Boundary terms in a cluster bound for the extended Hubbard model of poly(peri-naphthalene)

An infinite chain of C10H4 units is modelled by one π orbital on each of the sites A, B, C, D, E, F, G, L, M, O (carbon). Each cell's bonds, with the far end's cell offset in brackets, are of five types:
  α: A–B, C–D, G–L, M–O, with t = 2.4
  β: A–F, D–E, E–G, F–O, with t = 2.4
  γ: B–C, L–M, with t = 2.4
  δ: E–F, with t = 2.4
  ζ: D–A(1), G–O(1), with t = 2.2
Coordination numbers are 3 for A, D, E, F, G and O, and 2 for B, C, L and M.

  H = Σ_bonds [−t T_ij + V q_i q_j] + Σ_sites (U/2) q_i²,

with T_ij = Σ_σ (c†_iσ c_jσ + h.c.) and q_i = n_i − 1. Here V = 3 and U = 8. Energies are in eV. There are n = 11/10 electrons per site, or 11 per cell (the neutral chain has 10 per cell, so it is doped), and e is the ground-state energy per site.

Take the cluster B0 C0 D0 E0 F0 A1, with sites numbered 1 to 6 in that order. Sites are named by position, so B1 is site B of cell 1. Which equalities between the means of equivalent operators raise its lower bound on e most, once the weights of H's own terms are optimized?

Bounds are rounded outwards (lower ones down, upper ones up). Gaps and percentages come from the printed numbers.

Averaging a ground state over the lattice's symmetries keeps its energy and gives equivalent terms equal means. The equivalent sites are A ~ D ~ G ~ O, B ~ C ~ L ~ M and E ~ F. So if a cluster operator h has the same total coefficient, for each type of term, as one cell of H − μ Σ q_i, then 10e − μ = ⟨h⟩, which is at least the lowest level λ of h over all sectors of particle number and Sᶻ. Each bound has its own best μ, and a cluster's means refer to a mixture of the lowest states of h with the right density. The cluster has the bonds α 23, β 34, γ 12, δ 45, ζ 36. Equal weights give
  h = −9.6(T_23 + T_34) − 4.8 T_12 − 2.4 T_45 − 4.4 T_36 + 8(q_1² + q_2² + q_3² + q_6²) + 4(q_4² + q_5²) + 12(q_2 q_3 + q_3 q_4) + 6(q_1 q_2 + q_3 q_6) + 3 q_4 q_5 − μ[2(q_1 + q_2 + q_3 + q_6) + (q_4 + q_5)],
and e ≥ −3.0101 at μ ≈ 2.13. The largest sector has 400 states. Some of the means that should agree are (uncertified)
  q_3² 0.535, q_6² 0.091;
  q_1² 0.342, q_2² 0.441;
  q_4² 0.529, q_5² 0.404;
  q_3 0.108, q_6 0.058;
  q_1 0.191, q_2 0.006;
  q_4 −0.068, q_5 0.342.
The optimized weights, at μ = 3.1, round to
  h = −9.6 T_23 − 9.6 T_34 − 4.8 T_12 − 2.4 T_45 − 4.4 T_36 + 14.99 q_3² + 1.01 q_6² + 3.26 q_1² + 12.74 q_2² + 7.04 q_4² + 0.96 q_5² + 12 q_2 q_3 + 12 q_3 q_4 + 6 q_1 q_2 + 3 q_4 q_5 + 6 q_3 q_6 − 10.84 q_3 − 1.56 q_6 − 4.01 q_1 − 8.39 q_2 − 5.25 q_4 − 0.95 q_5.
With 0, 1, 2, … electrons the lowest levels are about 110.00, 47.23, 5.23, −12.38, −23.51, −27.40, −30.125, −30.124, −29.45, −26.65, −19.72, 5.14, 48.00. The proved minimum gives e ≥ [−30.1254 + 3.1]/10 ≥ −2.7026. A separate certificate, not shown, has less rounded coefficients, and its own minimum over all particle numbers gives −2.7025.

Upper bounds come from trial states. Uncorrelated sites, filled at random so as to minimize just the on-site terms, have energy 0.439. A Hartree–Fock state with no appreciable local spins and about equal densities on equivalent sites gives e ≤ −1.9118. Matrix-product states of bond dimension 16, 40 and 100 give e ≤ −1.8471, −2.0212 and −2.1003. A gap is the distance from a lower bound to −2.1003, relative to the energy 0.439 + 2.1003 = 2.5393 gained over the uncorrelated sites.

If operators O₁ and O₂ are equivalent in the lattice, a multiple of O₁ − O₂ may be added to h, and the best one forces ⟨O₁⟩ = ⟨O₂⟩. We write S_i for the spin at i, X_ij = Σ_σ (c†_iσ c_jσ + h.c.)(n_i,−σ − ½), Y_ij = Σ_σ (c†_iσ c_jσ + h.c.)(n_i,−σ − n_j,−σ)², S_ij = ½ c†_i σ c_j + h.c. (σ being the Pauli matrices) and R_kij = c†_k↑ c†_k↓ (c_i↓ c_j↑ + c_j↓ c_i↑) + h.c. For the five types of operator whose means disagree most, among simple ones on up to three orbitals, imposing just the most violated relation gives
  T_15 − T_24, with mean 0.689: e ≥ −2.6458;
  q_4² T_15 − q_5² T_24, with mean 0.330: e ≥ −2.6556;
  q_2² T_15 − q_1² T_24, with mean 0.291: e ≥ −2.6526;
  Y_15 − Y_24, with mean 0.287: e ≥ −2.6678;
  R_125 − R_214, with mean 0.237: e ≥ −2.6635.
Each step below makes such trials and keeps the best, reoptimizing all coefficients. An arrow is a translation, and ~ another symmetry.
step | O₁ | O₂ | their sites | ⟨O₁⟩, ⟨O₂⟩ before | both after | lower bound | its rise as a share of the starting gap
1 | T_15 | T_24 | B0 F0 ~ C0 E0 | 0.535, −0.154 | 0.046 | −2.6458 | 9.4%
2 | q_1² T_25 | q_2² T_14 | B0 C0 F0 ~ C0 B0 E0 | −0.107, −0.231 | −0.187 | −2.6394 | 1.1%
3 | q_1 T_45 | q_2 T_45 | B0 E0 F0 ~ C0 E0 F0 | 0.136, 0.074 | 0.103 | −2.6372 | 0.4%
4 | q_4 S_1·S_2 | q_5 S_1·S_2 | E0 B0 C0 ~ F0 B0 C0 | −0.002, −0.034 | −0.016 | −2.6352 | 0.3%
5 | X_54 | X_45 | F0 E0 ~ E0 F0 | 0.054, 0.008 | 0.026 | −2.6340 | 0.2%
6 | S_1·S_45 | S_2·S_45 | B0 E0 F0 ~ C0 E0 F0 | 0.021, −0.006 | 0.007 | −2.6329 | 0.2%
7 | X_42 | X_51 | E0 C0 ~ F0 B0 | 0.021, −0.011 | 0.015 | −2.6320 | 0.1%
8 | q_5 T_12 | q_4 T_12 | F0 B0 C0 ~ E0 B0 C0 | 0.063, 0.025 | 0.043 | −2.6311 | 0.1%
9 | q_1 T_25 | q_2 T_14 | B0 C0 F0 ~ C0 B0 E0 | −0.051, −0.069 | −0.063 | −2.6304 | 0.1%
10 | q_2 q_5 | q_1 q_4 | C0 F0 ~ B0 E0 | −0.049, −0.063 | −0.057 | −2.6297 | 0.1%
11 | X_14 | X_25 | B0 E0 ~ C0 F0 | −0.015, −0.030 | −0.022 | −2.6292 | 0.1%
12 | S_5·S_12 | S_4·S_12 | F0 B0 C0 ~ E0 B0 C0 | 0.011, −0.001 | 0.004 | −2.6287 | 0.1%
13 | X_63 | X_36 | A1 D0 ~ D0 A1 | 0.100, 0.082 | 0.088 | −2.6284 | 0.05%
14 | R_215 | R_124 | C0 B0 F0 ~ B0 C0 E0 | −0.119, −0.131 | −0.125 | −2.6281 | 0.05%
15 | R_412 | R_512 | E0 B0 C0 ~ F0 B0 C0 | −0.0004, −0.009 | −0.003 | −2.6280 | 0.02%

Optimizing the weights of H's terms imposes 6 relations and gives −2.7025. Whole families, with P_ij = c†_i↑ c†_i↓ c_j↓ c_j↑ + h.c., add to that:
family | more relations | lower bound | share of that gap closed
+ T_ij | 2 | −2.6406 | 10%
+ q_k² T_ij | 6 | −2.6445 | 10%
+ S_k·S_ij | 6 | −2.6501 | 8.7%
+ R_kij | 6 | −2.6524 | 8.3%
+ q_k T_ij | 6 | −2.6623 | 6.7%
+ q_k S_i·S_j | 6 | −2.6659 | 6.1%
+ Y_ij | 2 | −2.6670 | 5.9%
+ q_i q_j | 2 | −2.6939 | 1.4%
+ q_k² S_i·S_j | 6 | −2.6985 | 0.7%
+ S_i·S_j | 2 | −2.6988 | 0.6%
+ X_ij | 7 | −2.6990 | 0.6%
+ q_k q_i q_j | 2 | −2.6993 | 0.5%
+ q_i q_j² | 7 | −2.7004 | 0.3%
+ P_ij | 2 | −2.7009 | 0.3%
+ q_i² q_j² | 2 | −2.7016 | 0.1%
+ the families on up to two orbitals together | 26 | −2.6340 | 11%
+ the families on up to three orbitals together | 64 | −2.6265 | 13%
The first eight families' largest mismatches at the optimized weights are T_15 0.535 against T_24 −0.154; q_4² T_15 0.261 against q_5² T_24 −0.069; S_2·S_14 0.056 against S_1·S_25 −0.175; R_125 0.196 against R_214 −0.041; q_2 T_14 −0.016 against q_1 T_25 −0.199; q_4 S_1·S_2 −0.004 against q_5 S_1·S_2 −0.066; Y_15 0.230 against Y_24 −0.057; q_2 q_4 0.064 against q_1 q_5 −0.007.
The last row took 5 s from a warm start, and the 15 chosen relations reach 98% of its gain over their starting point.

The gap 0.5262 of the best bound splits among the terms of H by the difference of their uncertified means:
term | coefficient per site | mean in the bound | in the best trial state | part of the gap
q_i² on A, D, G and O | 1.6 | 0.4605 | 0.4286 | −0.0510
q_i² on B, C, L and M | 1.6 | 0.3809 | 0.3813 | 0.0006
q_i² on E and F | 0.8 | 0.4443 | 0.4330 | −0.0090
T_ij on α bonds | −0.96 | 0.9377 | 1.0349 | −0.0933
q_i q_j on α bonds | 1.2 | −0.1415 | −0.1458 | −0.0052
T_ij on β bonds | −0.96 | 1.2591 | 1.0367 | 0.2135
q_i q_j on β bonds | 1.2 | −0.2317 | −0.1634 | 0.0820
T_ij on γ bonds | −0.48 | 1.5250 | 1.3045 | 0.1058
q_i q_j on γ bonds | 0.6 | −0.2416 | −0.1875 | 0.0325
T_ij on δ bonds | −0.24 | 1.2862 | 0.9491 | 0.0809
q_i q_j on δ bonds | 0.3 | −0.2347 | −0.1542 | 0.0242
T_ij on ζ bonds | −0.44 | 0.9808 | 0.7069 | 0.1205
q_i q_j on ζ bonds | 0.6 | −0.1396 | −0.0985 | 0.0247

Result: −2.6265 ≤ e ≤ −2.1003 eV, a gap of 21%. The lower bound comes from adding the families on up to three orbitals together, by a separate certificate that is not shown. The best mean-field energy found, −1.9118, is too high by 0.1885 to 0.7147.